A Landau-level droplet of six bosons at L = 14 with Gaussian repulsion: bounds from smaller clusters

Six bosons in the plane are restricted to one Landau level, with orbitals of angular momentum 0, 1, 2, … and total angular momentum L = 14, which leaves 90 states. A pair of relative angular momentum m (even) has the energy V_m = (3/4)^m, as for a Gaussian potential in the lowest level. Bound the least interaction energy E.

Bounds are rounded outwards (lower ones down, upper ones up), the certificate's constant down, and the first term of each S(x) up. Gaps come from the printed numbers.

The energy is Σ V_m n_m, where n_m ≥ 0 is the mean number of pairs with that m, so conditions on the n_m bound it from below. The m of the 15 pairs sum to 6/2 times the part of L that isn't in the centre of mass, so Σ m n_m ≤ 6·14/2 = 42, a mean m ≤ 14/5. The optimum, on the convex hull of V_m, is n₂ = 9 and n₄ = 6, with V₂ = 9/16 and V₄ = 81/256, so E ≥ 9·(9/16) + 6·(81/256) → 6.96.

The guiding-centre structure factor at wave number √x is a mean square. Averaged over directions, that says S(x) = 3 exp(x/2) + Σ n_m L_m(x) ≥ 0, with Laguerre's L_m. With the first term rounded up, that optimum has S(1.2) ≈ 5.47 + 9·(−0.680) + 6·(−0.546) ≈ −3.9. Imposing it at 19 points up to x = 5 gives 7.42, at n₀ = 2.4, n₂ = 4.2 and n₄ = 8.4. The rounded certificate is V_m ≥ 0.8592 − 0.114 m + 0.139 L_m(1) for m = 0, 2, …, 14, so E ≥ 15·0.8592 − 0.114·42 − 0.139·4.95 ≥ 7.41. The unrounded certificate, which isn't printed, proves the stronger 7.42.

Clusters give another bound. Let e_k(M) be the least energy of k particles with angular momentum M. Any k of the six have the same energy per pair as the whole, and a mean internal M ≤ 14(k − 1)/5, so the lower convex hull of e_k over all M ≤ 14 bounds that energy. Only M near the mean are listed, but the hull also takes in the others, bounded by diagonalization or by the hull for k − 1.
k = 3, mean M ≤ 28/5: for M = 1 to 10, e₃ ≥ 3, 2.3437, 2.0156, 1.9028, 1.6823, 1.3439, 1.3439, 1.166, 0.9005, 0.9005. The one internal state at M = 3 has (3 V₀ + 9 V₂)/4. The hull rests on M = 3 and 6, so E ≥ (15/3)·[(2/15)·2.0156 + (13/15)·1.3439] ≥ 7.16.
k = 4, mean M ≤ 42/5: for M = 4 to 13, e₄ ≥ 4.2499, 4.1953, 3.6659, 3.4028, 3.0797, 2.9514, 2.7458, 2.5475, 2.2417, 2.2417. The hull rests on M = 8 and 12, so E ≥ (15/6)·[(9/10)·3.0797 + (1/10)·2.2417] ≥ 7.48.
k = 5, mean M ≤ 56/5: for M = 7 to 14, e₅ ≥ 6.6182, 6.1297, 5.844, 5.4382, 5.2752, 4.9443, 4.6724, 4.4772. The hull rests on M = 10 and 13, so E ≥ (15/10)·[(3/5)·5.4382 + (2/5)·4.6724] ≥ 7.69.

From above, the best single configuration, in the orbitals 1⁴ 5² (exponents are occupations), has n₀, n₂, …, n₁₄ ≈ 4.75, 5.64, 2.62, 1.62, 0.14, 0.25, 0, 0 and, from all its unrounded n_m, E ≤ 9.07. Diagonalization gives 2.99, 5.74, 4.39, 1.18, 0.56, 0.14, 0.001, 1×10⁻⁵ and E ≤ 7.89.
bound | largest matrix | E ≥ | gap/7.89 | time
pairs | 1 | 6.96 | 12% | –
pairs and S(x) | 1 | 7.42 | 6.0% | 1 ms
k = 3 | 14 | 7.16 | 9.3% | 10 ms
k = 4 | 47 | 7.48 | 5.2% | 10 ms
k = 5 | 70 | 7.69 | 2.5% | 9 ms

For L = 11 to 16, the best of these methods, rerun at each L, put E in [8.77, 8.94], [8.36, 8.43], [8.00, 8.33], [7.69, 7.89], [7.39, 7.48], [7.08, 7.19]. So it falls strictly on reaching L = 12, 13, 14, 15 and 16, where the lowest state can't be a centre-of-mass excitation.